From DQ towards DQG, one inequality at a time: MgCH₂ with C–H at 2.2 Å, (6e, 8o)

The model geometry is Cs, with these bond lengths in Å: Mg–C 2.06; each C–H 1.12. Angles: H1–C–H2 105°, H1–C–Mg 107°. From there C–H1 and C–H2 are set to 2.2 Å, the pieces moving rigidly. H is the Coulomb Hamiltonian of 6 electrons in the 8 natural orbitals of a ¹A′ CASSCF/cc-pVDZ solution, with 7 inner orbitals (6 a′, 1 a″) kept full. This finite model is defined by its integrals in double precision, and its lower bounds say nothing about the continuum.

Orbitals (Cs labels; main atomic weights; outer means beyond the valence shells):
1 (a′): σ(Mg–C, C–H); C 2p 42%, H 1s 36%
2 (a″): σ(C–H); H 1s 54%, C 2p 43%
3 (a′): nonbonding; C 2p 39%, Mg 3s 33%
4 (a′): σ*(Mg–C); C 2p 55%, Mg 3s 22%
5 (a′): σ*(Mg–C, C–H); C 2p 48%, H 1s 36%
6 (a″): σ*(C–H); C 2p 53%, H 1s 45%
7 (a″): Mg 3p
8 (a′): partly outer

The determinant Φ with occupations |22200000⟩ lies at −238.1621 hartree. E is H's lowest singlet eigenvalue, in millihartree (mEh) from there, and −E will be called the correlation energy. Starting from the DQ lower bound, how much does each short violated inequality of type G buy?

Energy bounds are rounded outwards (lower ones down, upper ones up). The gaps and percentages that follow come from the printed numbers.

⟨H⟩ is linear in the one- and two-electron density matrices (the moments), so its minimum under conditions that every state obeys is a lower bound, here certified in interval arithmetic. The minimizing moments are called the optimum. With annihilators a, occupations n = a†a and their total N, ⟨B†B⟩ ≥ 0 for any linear combination B of monomials aa (D), a†a† (Q) or a†a (G). The moments are spin-invariant, and obey the sum rules ⟨X(N − 6)⟩ = ⟨XS_z⟩ = 0 for X = 1 or a†a.

Full CI (606 ¹A′ functions) gives a state Ψ with the leading weights |22200000⟩ 0.539, |22020000⟩ 0.086, |12111000⟩ 0.067, |11201100⟩ 0.059, |21110100⟩ 0.044, |20200200⟩ 0.039 and occupations 1.676, 1.676, 1.560, 0.424, 0.334, 0.312, 0.009, 0.009. With such a weight, Φ may lie well above the Hartree–Fock determinant, which would make relative gaps look smaller. Ψ proves E ≤ −234.73 and is numerically exact, so a lower bound's gap to that is its own slack. DQ gives E ≥ −844.3, a gap of 260% of the correlation energy, and DQG gives E ≥ −250.38 (6.7%, in 0.2 s). Each step below finds a few monomials that expose a violation in the last optimum, imposes the condition on all their combinations (a small block of its matrix), and minimizes again. Progress is given as a share of the way from DQ to DQG. Moments are uncertified, and those of the DQ optimum include the occupations 0.987, 0.953, 0.971, 0.964, 0.986, 0.936, 0.112, 0.091.

Step 1. The optimum violates G on orbitals 4 [σ*(Mg–C)] and 5 [σ*(Mg–C, C–H)]. For B = a†₅↑a₄↑, B†B = n₄↑(1−n₅↑) = n₄↑ − n₄↑n₅↑ has the mean 0.180 in Ψ, but −0.416 in that optimum. Then E ≥ −842.6, up by 1.7, and 0.3% of the way.

Step 2. The optimum violates G on orbitals 2 [σ(C–H)] and 6 [σ*(C–H)]. For B = a†₂↑a₆↑, B†B = (1−n₂↑)n₆↑ = n₆↑ − n₂↑n₆↑ has the mean 0.105 in Ψ, but −0.382 in that optimum. Then E ≥ −842.2, up by 0.4, and 0.4% of the way.

Step 3. The optimum violates G on orbitals 1 [σ(Mg–C, C–H)], 2 [σ(C–H)], 3 [nonbonding] and 6 [σ*(C–H)]. Take B₁ = a†₁↑a₃↑ and B₂ = a†₂↓a₆↓.
rounded mean of | Ψ | after step 2
B₁†B₁ = (1−n₁↑)n₃↑ = n₃↑ − n₁↑n₃↑ | 0.129 | 0.018
B₂†B₂ = (1−n₂↓)n₆↓ = n₆↓ − n₂↓n₆↓ | 0.105 | 0.000
B₁†B₂ = a†₃↑a₁↑a†₂↓a₆↓ = −a†₂↓a†₃↑a₆↓a₁↑ | 0.000 | 0.466
In the last column B₂ has a mean square of about zero, which by Cauchy–Schwarz leaves no room for such a cross term. For B = B₁ − B₂, ⟨B†B⟩ = 0.018 + 0.000 − 2×0.466 = −0.914, against 0.234 in Ψ. Then E ≥ −840.5, up by 1.7, and 0.6% of the way.

Step 4. The optimum violates G on orbitals 1 [σ(Mg–C, C–H)], 3 [nonbonding], 4 [σ*(Mg–C)] and 5 [σ*(Mg–C, C–H)]. Take B₁ = a†₁↑a₃↑ and B₂ = a†₅↓a₄↓.
rounded mean of | Ψ | after step 3
B₁†B₁ = (1−n₁↑)n₃↑ = n₃↑ − n₁↑n₃↑ | 0.129 | 0.022
B₂†B₂ = n₄↓(1−n₅↓) = n₄↓ − n₄↓n₅↓ | 0.180 | 0.000
B₁†B₂ = a†₃↑a₁↑a†₅↓a₄↓ = a†₃↑a†₅↓a₄↓a₁↑ | 0.096 | 0.537
In the last column B₂ has a mean square of about zero, which by Cauchy–Schwarz leaves no room for such a cross term. For B = B₁ − B₂, ⟨B†B⟩ = 0.022 + 0.000 − 2×0.537 = −1.052, against 0.117 in Ψ. Then E ≥ −840.1, up by 0.4, and 0.7% of the way.

Step 5. The optimum violates G on orbitals 1 [σ(Mg–C, C–H)], 2 [σ(C–H)], 5 [σ*(Mg–C, C–H)] and 6 [σ*(C–H)]. Take B₁ = a†₅↓a₆↓ and B₂ = a†₁↑a₂↑.
rounded mean of | Ψ | after step 4
B₁†B₁ = (1−n₅↓)n₆↓ = n₆↓ − n₅↓n₆↓ | 0.132 | −0.091
B₂†B₂ = (1−n₁↑)n₂↑ = n₂↑ − n₁↑n₂↑ | 0.137 | −0.095
B₁†B₂ = a†₆↓a₅↓a†₁↑a₂↑ = a†₁↑a†₆↓a₅↓a₂↑ | 0.083 | 0.366
The last column's −0.095 for B₂ is already impossible, and the cross term makes it worse. For B = B₁ − B₂, ⟨B†B⟩ = −0.091 − 0.095 − 2×0.366 = −0.918, against 0.103 in Ψ. Then E ≥ −839.8, up by 0.3, and 0.8% of the way.

Step 6. The optimum violates G on orbitals 4 [σ*(Mg–C)] and 5 [σ*(Mg–C, C–H)]. Take B₁ = a†₄↑a₅↑ and B₂ = a†₅↓a₄↓.
rounded mean of | Ψ | after step 5
B₁†B₁ = (1−n₄↑)n₅↑ = n₅↑ − n₄↑n₅↑ | 0.135 | 0.106
B₂†B₂ = n₄↓(1−n₅↓) = n₄↓ − n₄↓n₅↓ | 0.180 | 0.095
B₁†B₂ = a†₅↑a₄↑a†₅↓a₄↓ = a†₅↑a†₅↓a₄↓a₄↑ | 0.030 | −0.701
In the last column the cross term's size exceeds the Cauchy–Schwarz limit √(0.106×0.095) = 0.100. For B = B₁ + B₂, ⟨B†B⟩ = 0.106 + 0.095 − 2×0.701 = −1.201, against 0.375 in Ψ. Then E ≥ −839.5, up by 0.3, and 0.8% of the way.

Step 7. The optimum violates G on orbitals 1 [σ(Mg–C, C–H)], 3 [nonbonding], 4 [σ*(Mg–C)] and 5 [σ*(Mg–C, C–H)]. Take B₁ = a†₁↑a₅↑ and B₂ = a†₃↓a₄↓.
rounded mean of | Ψ | after step 6
B₁†B₁ = (1−n₁↑)n₅↑ = n₅↑ − n₁↑n₅↑ | 0.100 | 0.105
B₂†B₂ = (1−n₃↓)n₄↓ = n₄↓ − n₃↓n₄↓ | 0.162 | −0.079
B₁†B₂ = a†₅↑a₁↑a†₃↓a₄↓ = −a†₃↓a†₅↑a₄↓a₁↑ | 0.023 | 0.418
The last column's −0.079 for B₂ is already impossible, and the cross term makes it worse. For B = B₁ − B₂, ⟨B†B⟩ = 0.105 − 0.079 − 2×0.418 = −0.810, against 0.216 in Ψ. Then E ≥ −837.0, up by 2.5, and 1.2% of the way.

Step 8. The optimum violates G on orbitals 2 [σ(C–H)], 3 [nonbonding], 4 [σ*(Mg–C)] and 6 [σ*(C–H)]. Take B₁ = a†₆↓a₂↓ and B₂ = a†₃↑a₄↑.
rounded mean of | Ψ | after step 7
B₁†B₁ = n₂↓(1−n₆↓) = n₂↓ − n₂↓n₆↓ | 0.786 | 0.251
B₂†B₂ = (1−n₃↑)n₄↑ = n₄↑ − n₃↑n₄↑ | 0.162 | 0.207
B₁†B₂ = a†₂↓a₆↓a†₃↑a₄↑ = −a†₂↓a†₃↑a₆↓a₄↑ | −0.092 | −0.531
In the last column the cross term's size exceeds the Cauchy–Schwarz limit √(0.251×0.207) = 0.228. For B = B₁ + B₂, ⟨B†B⟩ = 0.251 + 0.207 − 2×0.531 = −0.604, against 0.764 in Ψ. Then E ≥ −835.8, up by 1.2, and 1.4% of the way.

Step 9. The optimum violates G on orbitals 1 [σ(Mg–C, C–H)] and 5 [σ*(Mg–C, C–H)]. Take B₁ = a†₅↓a₁↓ and B₂ = a†₁↑a₅↑.
rounded mean of | Ψ | after step 8
B₁†B₁ = n₁↓(1−n₅↓) = n₁↓ − n₁↓n₅↓ | 0.772 | 0.187
B₂†B₂ = (1−n₁↑)n₅↑ = n₅↑ − n₁↑n₅↑ | 0.100 | 0.178
B₁†B₂ = a†₁↓a₅↓a†₁↑a₅↑ = a†₁↑a†₁↓a₅↓a₅↑ | −0.208 | −0.484
In the last column the cross term's size exceeds the Cauchy–Schwarz limit √(0.187×0.178) = 0.182. For B = B₁ + B₂, ⟨B†B⟩ = 0.187 + 0.178 − 2×0.484 = −0.603, against 0.456 in Ψ. Then E ≥ −834.8, up by 1.0, and 1.6% of the way.

Step 10. The optimum violates G on orbitals 2 [σ(C–H)] and 6 [σ*(C–H)]. Take B₁ = a†₆↓a₂↓ and B₂ = a†₂↑a₆↑.
rounded mean of | Ψ | after step 9
B₁†B₁ = n₂↓(1−n₆↓) = n₂↓ − n₂↓n₆↓ | 0.786 | 0.080
B₂†B₂ = (1−n₂↑)n₆↑ = n₆↑ − n₂↑n₆↑ | 0.105 | 0.060
B₁†B₂ = a†₂↓a₆↓a†₂↑a₆↑ = a†₂↑a†₂↓a₆↓a₆↑ | −0.225 | −0.430
In the last column the cross term's size exceeds the Cauchy–Schwarz limit √(0.080×0.060) = 0.069. For B = B₁ + B₂, ⟨B†B⟩ = 0.080 + 0.060 − 2×0.430 = −0.720, against 0.441 in Ψ. Then E ≥ −832.8, up by 2.0, and 1.9% of the way.

Some later steps, taken in the same way:
step | type | the block's lowest eigenvalue | E ≥ | of the way | gap over −E
15 | G | −0.19 | −807.6 | 6.2% | 244%
20 | G | −0.27 | −776.8 | 11% | 231%
30 | G | −0.076 | −751.6 | 16% | 220%
40 | G | −0.055 | −741.0 | 17% | 216%

At step 10, withdrawing the block of step 1, 2, 3, 4, 5, 6, 7, 8, 9 or 10 would cost under 0.1, under 0.1, under 0.1, 4.3, 6.6, under 0.1, 0.4, 1.6, 3.0 or 2.0 mEh. After step 40, the whole matrix still has an eigenvalue of −1.7 in G.